O(8) quantum rotors on the honeycomb lattice

Each site of the infinite honeycomb lattice has a unit vector n with 8 components, whose squared angular momentum L² has levels l(l + 6). A site has 3 neighbours.
H = ½ Σ L_i² − 4 Σ_⟨ij⟩ n_i·n_j.
Bound the ground-state energy per site, e.

Bounds are rounded outwards (lower ones down, upper ones up). Gaps come from the printed bounds.

Write the coupling as −6n·γn, where the matrix γ has 1/3 on bonds. Then −1 ≤ γ ≤ 1, and dropping L² gives e ≥ −6. Next give each bond the share |γ_ij| of its ends' kinetic energy. Its ground state is rotation invariant, and there it is |γ_ij| times the pendulum L² − 12 cos θ, with cos θ = n_i·n_j, which is tridiagonal on the zonal harmonics C_l, since cos θ C_l = ((l + 6)C_(l+1) + l C_(l−1))/(2l + 6). Its off-diagonal entries are negative, so putting any positive numbers in place of the C_l bounds it by the least ratio of a row's value to its C_l. Successive ratios C_l/C_(l−1) = 0.192, 0.139, 0.106, 0.102, 1, 1, … give at least −2.306. The shares add up to ½ per site, so e ≥ −1.153.

Completing a square gives L_i² ≥ div F_i − F_i² for any tangent field F_i. For a matrix B = b(γ), let F_i be the part of (Bn)_i tangent to the sphere, and s = n_i·(Bn)_i. Then L_i² ≥ 7(B_ii − s) + s² − (Bn)_i², and s² − 7s ≥ −49/4. What is left of H is a quadratic form in unit vectors, which its extreme eigenvalue bounds, so
e ≥ (7/2) tr b − 49/8 − ½ max(b² + 12γ),
with the trace taken per site and the maximum over −1 ≤ γ ≤ 1. Closed walks give tr γ² = 3/3² = 1/3, tr γ⁴ = 15/3⁴ and tr γ⁶ = 93/3⁶, while tr γ = tr γ³ = tr γ⁵ = 0.
b = 4.05 − 1.48γ has tr b = 4.05 and b² + 12γ = 16.4025 + 0.012γ + 2.1904γ² ≤ 18.605, so e ≥ −1.253.
b = 4.04 − 1.57γ − 0.36γ² has tr b = 3.92 and b² + 12γ = 16.3216 − 0.6856γ − 0.4439γ² + 1.1304γ³ + 0.1296γ⁴ ≤ 16.461, so e ≥ −0.636.
b = 3.96 − 1.51γ − 0.37γ² − 0.16γ³ has tr b ≈ 3.83667 and b² + 12γ = 15.6816 + 0.0408γ − 0.6503γ² − 0.1498γ³ + 0.6201γ⁴ + 0.1184γ⁵ + 0.0256γ⁶ ≤ 15.687, so e ≥ −0.541.
The spherical model's b = √(15.14 − 12γ) has tr b ≥ 3.7742 by Gauss quadrature, so e ≥ −0.486.

From above, independent rotors with |ψ|² = exp(κ cos θ) have ⟨cos θ⟩ = m(κ) = I₄(κ)/I₃(κ) and energy (7/8)κm − 6m². No κ that was tried goes below 0. Let h = 12γn. The Jastrow state |ψ|² = exp(½β Σ n·h) has, by parts, the energy ((7/8)β − ½)⟨n·h⟩. Take β = 0.26. Given the neighbours, n·h has the mean |h|m(β|h|). As m(x)/x falls, |h| ≤ 12, and ⟨h²⟩ ≥ 48 by Griffiths' inequality, ⟨n·h⟩ ≥ 4m(3.12) ≥ 1.401, and e ≤ −0.381. Let |ψ|² be the distribution of the directions of Gaussian vectors, each component with covariance R = (12 + 5.2 − 12γ)^(−1/2). Their correlation ρ ≥ 0.13330 across bonds gives ⟨n_i·n_j⟩ = (1225π/4096)ρ ₂F₁(½, ½; 5; ρ²) ≥ 0.12535. The kinetic energy is ⅛ of the Fisher information under rotations, which forgetting the lengths can't raise. So it is at most 7(R_ii (R⁻¹)_ii − 1) ≤ 0.37595, and e ≤ 0.37595 − 6 × 0.12535 ≤ −0.376.

The table collects the lower bounds, by the degree of b. Gaps to −0.381 are relative to the best trial state's |e|, 0.381.
method | e ≥ | gap | seconds
single bonds | −1.153 | 203% | –
degree 1 | −1.253 | 229% | 0.005
degree 2 | −0.636 | 67% | 0.01
degree 3 | −0.541 | 42% | 0.01
degree 5 | −0.490 | 29% | 0.01
degree 8 | −0.486 | 28% | 0.04
square root | −0.486 | 28% | 0.1
So −0.486 ≤ e ≤ −0.381. Second-order perturbation theory gives −(3/2 × 16)/56 ≈ −0.429, which isn't excluded. Spin waves give −6 + 7/2 × 3.271 ≈ 5.45, above a trial state.

With N components, the coupling scaled as N(N − 1), and the better lower bound's gap relative to the size of the upper bound:
N | factor | e ≥ (bonds) | e ≥ (square root) | e ≤ | state | gap
2 | 1/28 | −0.0429 | −0.0302 | −0.0141 | Jastrow | 114%
3 | 3/28 | −0.1268 | −0.0680 | −0.0418 | Jastrow | 63%
5 | 5/14 | −0.417 | −0.190 | −0.137 | Jastrow | 39%
9 | 9/7 | −1.477 | −0.614 | −0.490 | Gaussian | 25%
16 | 30/7 | −4.892 | −1.942 | −1.714 | Gaussian | 13%
32 | 124/7 | −20.12 | −7.78 | −7.30 | Gaussian | 6.6%